Weighted cluster bounds for the extended Hubbard model on the anisotropic triangular lattice at n = 1

Spin-½ electrons move on an infinite two-dimensional lattice. The bond vectors, in the lattice basis, are of two types:
  α (sides): (1,0), (0,1), with t = 1, V = 0.5
  β (one diagonal): (1,1), with t = 0.7, V = 0.35
Each site has six bonds.

  H = Σ_bonds [−t T_ij + V q_i q_j] + Σ_sites (U/2) q_i²,

with T_ij = Σ_σ (c†_iσ c_jσ + h.c.) and q_i = n_i − 1. Here U = 4. There is n = 1 electron per site, and e is the ground-state energy per site. How well do clusters of 2 to 8 sites bound e from below?

Bounds are rounded outwards (lower ones down, upper ones up), and levels are rounded down unless marked “about”. Unless stated otherwise, gaps and percentages come from the printed numbers.

Single bonds. Sharing each site's terms equally among its bonds writes H as a sum of two-site operators h.
  α, 2 per cell: h = −T_12 + 0.5 q_1 q_2 + (1/3)(q_1² + q_2²). Its covalent and even ionic singlets form [[0, −2], [−2, 1/6]]. With N = 0 to 4 electrons the lowest levels are 7/6, −2/3, 1/12 − (1/12)√577 ≥ −1.9185, −2/3 and 7/6.
  β, 1 per cell: h = −0.7 T_12 + 0.35 q_1 q_2 + (1/3)(q_1² + q_2²). Its covalent and even ionic singlets form [[0, −1.4], [−1.4, 19/60]]. The levels are 61/60, −11/30, −1.2506, −11/30 and 61/60.
The minima add, so e ≥ 2 × (−1.9185) − 1.2506 = −5.0876.

Upper bounds come from trial states. Uncorrelated sites, filled at random so as to minimize just the on-site terms, have energy 0. A Hartree–Fock state with no appreciable local spins and about equal densities on all sites gives e ≤ −0.8805. Separate strips holding 5/6 of the bonds, in matrix-product states of bond dimension 50, give e ≤ −0.7999. A gap is the distance from a lower bound to −0.8805, relative to the energy 0.8805 gained over the uncorrelated sites.

Anderson's clusters. Averaging a ground state over the lattice's symmetries keeps its energy and gives equivalent terms equal means. So if a cluster operator h has the same total coefficient, for each type of term, as one cell of H − μ Σ q_i, then e = ⟨h⟩, which is at least the lowest level λ of h over all sectors of particle number and Sᶻ. Each bound has its own best μ, and a cluster's means refer to a mixture of the lowest states of h with the right density. The table gives the lower bound on e when each total is shared equally, and when the shares are optimized. Sites are named by position, so 10 is the site at (1,0).
row | sites | shape | bonds | largest sector | equal weights | optimized | gap | seconds
(a) | 00 01 11 | triangle | 2α 1β | 9 | −2.4042 | −2.2465 | 155% | 0.1
(b) | 00 01 10 11 | two triangles | 4α 1β | 36 | −2.0728 | −1.7881 | 103% | <0.1
(c) | 00 01 02 11 12 | three triangles | 5α 2β | 100 | −1.8670 | −1.6982 | 93% | 0.5
(d) | 00 01 02 10 11 12 | four triangles | 7α 2β | 400 | −1.6816 | −1.5611 | 77% | 0.7
(e) | 00 01 10 11 12 21 | four triangles | 6α 3β | 400 | −1.8934 | −1.6519 | 88% | 0.8
(f) | 00 01 10 11 12 21 22 | six triangles | 8α 4β | 1225 | −1.6248 | −1.4708 | 67% | 2
(g) | 00 01 02 10 11 12 21 22 | seven triangles | 10α 4β | 4900 | −1.5632 | −1.4022 | 59% | 12
With equal weights (e) loses to some smaller cluster. Optimized, (d) with 6 sites beats every equal-weight row.

Number the sites as listed, from 1. Row (a) has bonds α 12 23, β 13. Its optimized weights, at μ = 3.09, round to
  h = −2(T_12 + T_23)/2 − 0.7 T_13 + 0.34(q_1² + q_3²)/2 + 1.66 q_2² + (q_1 q_2 + q_2 q_3)/2 + 0.35 q_1 q_3 − 1.73(q_1 + q_3)/2 − 1.36 q_2.
With 0, 1, 2, … electrons the lowest levels are about 6.44, 1.55, −1.90, −2.247, −2.248, −1.81, 0.26. The proved minimum gives e ≥ −2.2484. A separate certificate, not shown, has less rounded coefficients, and its own minimum over all particle numbers gives −2.2465.

Row (c) has bonds α 12 23 24 35 45, β 14 25. Its optimized weights, at μ = 0.69, round to
  h = −0.27 T_12 − 0.39 T_23 − 0.54 T_24 − 0.28 T_35 − 0.52 T_45 − 0.16 T_14 − 0.54 T_25 + 0.15 q_1² + 1.01 q_2² + 0.2 q_3² + 0.31 q_4² + 0.33 q_5² + 0.43 q_1 q_2 + 0.4 q_2 q_3 + 0.37 q_2 q_4 − 0.07 q_3 q_5 − 0.13 q_4 q_5 − 0.02 q_1 q_4 + 0.37 q_2 q_5 + 0.07 q_1 − 0.39 q_2 + 0.06 q_3 − 0.17 q_4 − 0.26 q_5.
The levels are about 4.04, 0.68, −1.41, −1.57, −1.686, −1.698, −1.684, −1.31, −0.87, 0.16, 2.66. The proved minimum gives e ≥ −1.6983. A separate certificate with less rounded coefficients gives −1.6982.

Row (d) has bonds α 12 14 23 25 36 45 56, β 15 26. Its optimized weights, at μ = 1.06, round to
  h = −0.64(T_12 + T_56)/2 − 0.41(T_14 + T_36)/2 − 0.46(T_23 + T_45)/2 − 0.49 T_25 − 0.7(T_15 + T_26)/2 + 0.62(q_1² + q_6²)/2 + 1.35(q_2² + q_5²)/2 + 0.03(q_3² + q_4²)/2 + 0.45(q_1 q_2 + q_5 q_6)/2 − 0.12(q_1 q_4 + q_3 q_6)/2 + 0.31(q_2 q_3 + q_4 q_5)/2 + 0.36 q_2 q_5 + 0.35(q_1 q_5 + q_2 q_6)/2 − 0.31(q_1 + q_6)/2 − 0.62(q_2 + q_5)/2 − 0.13(q_3 + q_4)/2.
The levels are about 4.41, 1.74, −0.34, −0.95, −1.45, −1.560, −1.562, −1.560, −1.551, −1.17, −0.65, 0.49, 2.29. The proved minimum gives e ≥ −1.5624. A separate certificate with less rounded coefficients gives −1.5611.

Row (f) has bonds α 12 13 24 34 45 46 57 67, β 14 25 36 47. In its certificate, at μ = 0.7, h is the sum over rows of the coefficient times the average of the operators.
operators | equal share | mean at equal shares (uncertified) | optimized coefficient, rounded
T_ij on α bonds, total −2:
  T_12, T_13, T_57, T_67 | 1/2 | 1.07 | −0.5
  T_24, T_34, T_45, T_46 | 1/2 | 0.75 | −1.5
T_ij on β bonds, total −0.7:
  T_14, T_47 | 1/2 | 0.75 | −0.59
  T_25, T_36 | 1/2 | 0.57 | −0.11
q_i², total 2:
  q_1², q_7² | 2/7 | 0.40 | 0.29
  q_2², q_3², q_5², q_6² | 4/7 | 0.37 | 0.57
  q_4² | 1/7 | 0.51 | 1.14
q_i q_j on α bonds, total 1:
  q_1 q_2, q_1 q_3, q_5 q_7, q_6 q_7 | 1/2 | −0.15 | −0.03
  q_2 q_4, q_3 q_4, q_4 q_5, q_4 q_6 | 1/2 | −0.12 | 1.03
q_i q_j on β bonds, total 0.35:
  q_1 q_4, q_4 q_7 | 1/2 | −0.02 | 0.36
  q_2 q_5, q_3 q_6 | 1/2 | −0.06 | −0.01
q_i, total −0.7:
  q_1, q_7 | 2/7 | −0.12 | −0.25
  q_2, q_3, q_5, q_6 | 4/7 | 0.14 | −0.19
  q_4 | 1/7 | −0.33 | −0.26
The levels are about 4.05, 0.96, −0.63, −0.93, −1.19, −1.35, −1.472, −1.472, −1.469, −1.426, −1.34, −1.18, −1.00, 0.08, 2.65. The proved minimum gives e ≥ −1.4719. A separate certificate with less rounded coefficients gives −1.4708. Equal weights let ⟨q_2⟩ exceed ⟨q_4⟩ by 0.47, and the optimum brings both to about 0.00.

Reweighting (f) gains 0.1540, or 21% of its gap at equal weights. By the unrounded bounds of separate runs, reweighting only T_ij gives 42% of that gain, only q_i gives 13%, only q_i q_j gives 9% and only q_i² gives 8%. Reweighting all but T_ij gives 50%, all but q_i gives 91%, all but q_i q_j gives 85% and all but q_i² gives 60%.

The gap 0.5903 of (f) splits among the terms of H by the difference of their uncertified means:
term | coefficient per site | mean in the bound | in the best trial state | part of the gap
T_ij on α bonds | −2 | 0.821 | 0.734 | 0.174
T_ij on β bonds | −0.7 | 0.680 | 0.478 | 0.141
q_i² | 2 | 0.369 | 0.500 | 0.262
q_i q_j on α bonds | 1 | −0.074 | −0.067 | 0.007
q_i q_j on β bonds | 0.35 | −0.047 | −0.029 | 0.006

Result: −1.4022 ≤ e ≤ −0.8805, a gap of 59%. The lower bound comes from row (g), by a separate certificate that is not shown.